Ground-state bootstrap of two planar rotors with gear-like coupling

The angles φⱼ have period 2π, and nⱼ = −i ∂/∂φⱼ has no cut-off. H = n₁² + n₂² + V, with
  V = cos φ₁ + cos φ₂ − 4 cos(2φ₁ + φ₂).
Bound the ground energy E₀ on both sides.

Bounds, including derived ones, are rounded outwards (lower ones down, upper ones up). Gaps and growth factors come from the printed numbers.

The ground state is invariant under (φ₁, φ₂) → (−φ₁, −φ₂). For an angle θ, write i[H, θ] = 2κm with [θ, m] = i, and V′ = i[m, V]. The stationarity of m sin tθ is the recursion 2κt⟨m cos tθ m⟩ = ⟨V′ sin tθ⟩ − ½κt³⟨cos tθ⟩. For instance, at t = 1:
  θ = 2φ₁ + φ₂: κ = 5, m = 0.4n₁ + 0.2n₂, V′ = −0.4 sin φ₁ − 0.2 sin φ₂ + 4 sin(2φ₁ + φ₂)
    ⟨m cos θ m⟩ = 0.2 − 0.01⟨cos 2φ₁⟩ − 0.02⟨cos(φ₁ + φ₂)⟩ − 0.25⟨cos(2φ₁ + φ₂)⟩ + 0.02⟨cos(3φ₁ + φ₂)⟩ + 0.01⟨cos(2φ₁ + 2φ₂)⟩ − 0.2⟨cos(4φ₁ + 2φ₂)⟩
  θ = φ₁: κ = 1, m = n₁, V′ = −sin φ₁ + 8 sin(2φ₁ + φ₂)
    ⟨m cos θ m⟩ = −0.25 − 0.25⟨cos φ₁⟩ + 0.25⟨cos 2φ₁⟩ + 2⟨cos(φ₁ + φ₂)⟩ − 2⟨cos(3φ₁ + φ₂)⟩
  θ = φ₂: κ = 1, m = n₂, V′ = −sin φ₂ + 4 sin(2φ₁ + φ₂)
    ⟨m cos θ m⟩ = −0.25 − 0.25⟨cos φ₂⟩ + ⟨cos 2φ₁⟩ + 0.25⟨cos 2φ₂⟩ − ⟨cos(2φ₁ + 2φ₂)⟩

For a real periodic F, H is the local energy ε = (H exp F)/exp F plus a positive form in the operators ∂ⱼ − ∂ⱼF. Take
  F = −0.1 cos φ₁ − 0.4 cos φ₂ + 0.5 cos(2φ₁ + φ₂)
  ∂₁F = 0.1 sin φ₁ − sin(2φ₁ + φ₂)
  ∂₂F = 0.4 sin φ₂ − 0.5 sin(2φ₁ + φ₂)
  ε = −0.71 + 0.9 cos φ₁ + 0.6 cos φ₂ + 0.205 cos 2φ₁ + 0.1 cos(φ₁ + φ₂) + 0.08 cos 2φ₂ − 1.5 cos(2φ₁ + φ₂) − 0.1 cos(3φ₁ + φ₂) − 0.2 cos(2φ₁ + 2φ₂) + 0.625 cos(4φ₁ + 2φ₂)
A sum of squares proves ε ≥ −2.66, so E₀ ≥ −2.66. With more harmonics,
  F = −0.21 cos φ₁ − 0.39 cos φ₂ − 0.04 cos 2φ₁ + 0.61 cos(2φ₁ + φ₂) + 0.01 cos(2φ₁ + 2φ₂) − 0.03 cos(4φ₁ + 2φ₂)
  ε = −1.04095 + 0.7732 cos φ₁ + 0.671 cos φ₂ + 0.10355 cos 2φ₁ + 0.2562 cos(φ₁ + φ₂) + 0.07765 cos 2φ₂ + 0.0168 cos 3φ₁ − 0.7592 cos(2φ₁ + φ₂) + 0.0042 cos(φ₁ + 2φ₂) + 0.0032 cos 4φ₁ − 0.2562 cos(3φ₁ + φ₂) − 0.1675 cos(2φ₁ + 2φ₂) − 0.121 cos(4φ₁ + φ₂) − 0.0294 cos(3φ₁ + 2φ₂) − 0.0078 cos(2φ₁ + 3φ₂) + 0.32865 cos(4φ₁ + 2φ₂) + 0.0252 cos(5φ₁ + 2φ₂) + 0.06 cos(4φ₁ + 3φ₂) + 0.0096 cos(6φ₁ + 2φ₂) + 0.0004 cos(4φ₁ + 4φ₂) − 0.183 cos(6φ₁ + 3φ₂) − 0.0036 cos(6φ₁ + 4φ₂) + 0.009 cos(8φ₁ + 4φ₂)
Now ε ≥ −2.33, so E₀ ≥ −2.33.

At level L, an operator O combines products of up to L of V's exponentials, and of up to L − 1 with one nⱼ. Every state has ⟨O†O⟩ ≥ 0, and the ground state is stationary and has ⟨O†[H, O]⟩ ≥ 0 too. The least and greatest ⟨H⟩ that they allow bound E₀, by exactly checked semidefinite duals. The gap is from the lower bound to the best trial energy, relative to the energy gained from V, −E₀ ≈ 1.90.

L | operators | lower, from ⟨O†O⟩ alone | lower | upper | gap | seconds
1 | 9 | −2.41 | −2.23 | none | 0.17 | 0.07
2 | 35 | −1.957 | −1.913 | −1.27 | 0.0068 | 0.5
3 | 85 | −1.9082 | −1.900144 | −1.61 | 4.6×10⁻⁵ | 6

Trial states give E₀ ≤ −1.38 (a product state) and E₀ ≤ −1.900056 (all |nⱼ| ≤ 15). The bootstrap's upper bound can't pass about −1.817, the ground energy with n shifted by (0.5, 0.5), whose commutators are the same. With constraints left out at level 2:

restriction | lower | distance from the best trial energy grows by
no exponential multiplies an nⱼ | −1.977 | ×5.9
no product of two exponentials | −1.983 | ×6.4
no new operator uses 2φ₁ + φ₂ | −2.05 | ×12
no new operator uses φ₁ | −1.934 | ×2.6
no new operator uses φ₂ | −1.947 | ×3.6

The constraints bound other means too. The last two columns are uncertified.

mean of | certified at level 2, with ⟨H⟩ ≤ the trial energy | an optimum of ⟨O†O⟩ ≥ 0 at level 1 | product state
cos(2φ₁ + φ₂) | [0.528, 0.584] | 0.61 | 0.45
cos φ₁ | [−0.408, −0.317] | −0.39 | −0.29
cos φ₂ | [−0.56, −0.40] | −0.52 | −0.71
n₁² | [0.74, 0.91] | 0.66 | 0.86
n₁n₂ | [0.282, 0.366] | 0.23 | 0 within 10⁻⁴
n₂² | [0.306, 0.392] | 0.27 | 0.56

O = −sin φ₁ − 0.4 sin φ₂ − 0.2 sin(2φ₁ + φ₂) has zero mean, ⟨O[H, O]⟩ ≤ 0.425 and ⟨O²⟩ ≥ 0.866, so E₁ − E₀ ≤ 0.491 (diagonalization gives 0.255). Second-order perturbation theory gives −2.600, which is provably too low. The harmonic approximation min V + ½Σω, with min V ≈ −5.154 and ω ≈ 1.23, 6.37, gives −1.354, which is provably too high.